Casimir bounds for Ni₆Fe₂ as a triply bridged double cubane

Sites 1, 8 are Fe³⁺ (s = 5/2); sites 2…7 are Ni²⁺ (s = 1). H = Σ J Sᵢ·Sⱼ over 15 bonds (model values, cm⁻¹):
J = 10 on 1–2, 1–3, 1–4, 5–8, 6–8, 7–8
J = 4 on 2–7, 3–6, 4–5
J = −4 on 2–3, 2–4, 3–4, 5–6, 5–7, 6–7
Bound E₀, the lowest of its 26,244 energies, by splitting H into solvable pieces.

Bounds are rounded outwards (lower ones down, upper ones up). Gaps, the slack and its shares come from the printed numbers.

If H is a sum of pieces, E₀ is at least the sum of their lowest eigenvalues. S(A) sums the spins on the sites A, so S(A)² = Σ s(s+1) + 2Σ Sᵢ·Sⱼ. Two such spins of sizes a and b, coupled to c (written a ⊗ b → c), have S(A)·S(B) = [c(c+1) − a(a+1) − b(b+1)]/2. Images are under the 12 symmetries generated by (3 4)(5 6), (2 3)(6 7) and (1 8)(2 5)(3 6)(4 7).

Minimizing each bond, E₀ ≥ −6×10×1×(5/2 + 1) − 6×4×1×1 − 3×4×1×(1 + 1) = −258. That would need S₂·S(1,7) = −3.5 − 2 = −5.5, below its minimum −4.5.

A star is a site with some of its neighbours. A linear program shares the couplings among stars:
  8 S₁·S(2,3,4) ≥ −8×(5/2)×(3 + 1) = −80; likewise S₈·S(5,6,7)
  2 S₂·S(1,7) ≥ −2×1×(7/2 + 1) = −9; likewise S₃·S(1,6), S₄·S(1,5), S₅·S(4,8), S₆·S(3,8) and S₇·S(2,8)
  −4 S₂·S₃ ≥ −4×1×1 = −4; likewise S₂·S₄, S₃·S₄, S₅·S₆, S₅·S₇ and S₆·S₇
Pairs in several pieces get their full J: 8 + 2 = 10 on 1–2; 2×2 = 4 on 2–7 (and pairs equivalent by symmetry). So E₀ ≥ −2×80 − 6×9 − 6×4 = −238. Triangles and tetrahedra such as S(1,2,3,4)² gain nothing. Bicliques such as S(1,2)·S(3,4) gain nothing.

Any state's mean energy bounds E₀ from above. A collinear state with 2, 3, 4, 8 down satisfies every bond and gives −6×25 − 9×4 = −186. In a coupled state Sᵢ acts as gᵢS(A) (projection theorem), with g = 1 at first. Joining A to B adds the energy K times the product S(A)·S(B), where K = Σ J gᵢgⱼ over the bonds between them:
  Align S(2,3,4) to 3: g = 1/3, inner bonds −3×4×1 = −12.
  Align S(5,6,7) to 3: g = 1/3, inner bonds −3×4×1 = −12.
  S₁ with S(2,3,4), 5/2 ⊗ 3 → 1/2: product (0.75 − 8.75 − 12)/2 = −10, K = 3×10×(1/3) = 10, energy −100; g scales by (8.75 − 10)/0.75 = −5/3 and 8/3.
  S(1,2,3,4) with S₈, 1/2 ⊗ 5/2 → 3: product (12 − 0.75 − 8.75)/2 = 1.25, K = 0, energy 0; g scales by (0.75 + 1.25)/12 = 1/6 and 5/6.
  S(1,2,3,4,8) with S(5,6,7), 3 ⊗ 3 → 0: product (0 − 12 − 12)/2 = −12, K = 3×4×(4/27)×(1/3) + 3×10×(1/3)×(5/6) = 241/27, energy −964/9.
So E₀ ≤ −2×12 − 100 − 964/9 = −2080/9, with S = 0.

method | certified E₀ | relative gap to −232.57
15 bonds | ≥ −258.00 | 11%
+ 74 stars | ≥ −238.00 | 2.3%
+ 10 triangles and tetrahedra | ≥ −238.00 | 2.3%
+ 9 bicliques | ≥ −238.00 | 2.3%
+ mixtures of S(A)², S(B)², S(A)·S(B) (<0.1 s) | ≥ −238.00 | 2.3%
SDP, ⟨O†O⟩ ≥ 0 for O linear in the spins (6 moments, <0.1 s) | ≥ −323.00 | 39%
SDP, O quadratic (59 moments, 0.1 s) | ≥ −232.82 | 0.11%
collinear | ≤ −186.00 | 20%
coupled | ≤ −231.11 | 0.63%
diagonalization (blocks ≤ 595, 0.3 s) | −232.58 to −232.57 | 0

Uncertified ⟨Sᵢ·Sⱼ⟩, averaged over images, in the ground state (coupled state in brackets): −3.31 (−3.33) on 1–2, 1.00 (1.00) on 2–3, −0.83 (−0.59) on 2–7. The last split's slack, −232.57 + 238 = 5.43, divides among its pieces by how far their means in that state (from unrounded correlations) exceed their minima:
piece | mean | minimum | share with images
2 S₂·S(1,7) | −8.277 | −9 | 80%
8 S₁·S(2,3,4) | −79.49 | −80 | 19%
−4 S₂·S₃ | −3.987 | −4 | 1%

Diagonalization finds S = 0 for the ground state. It puts other total spins, led by 1, above −226.95, so at least 5.62 cm⁻¹ higher.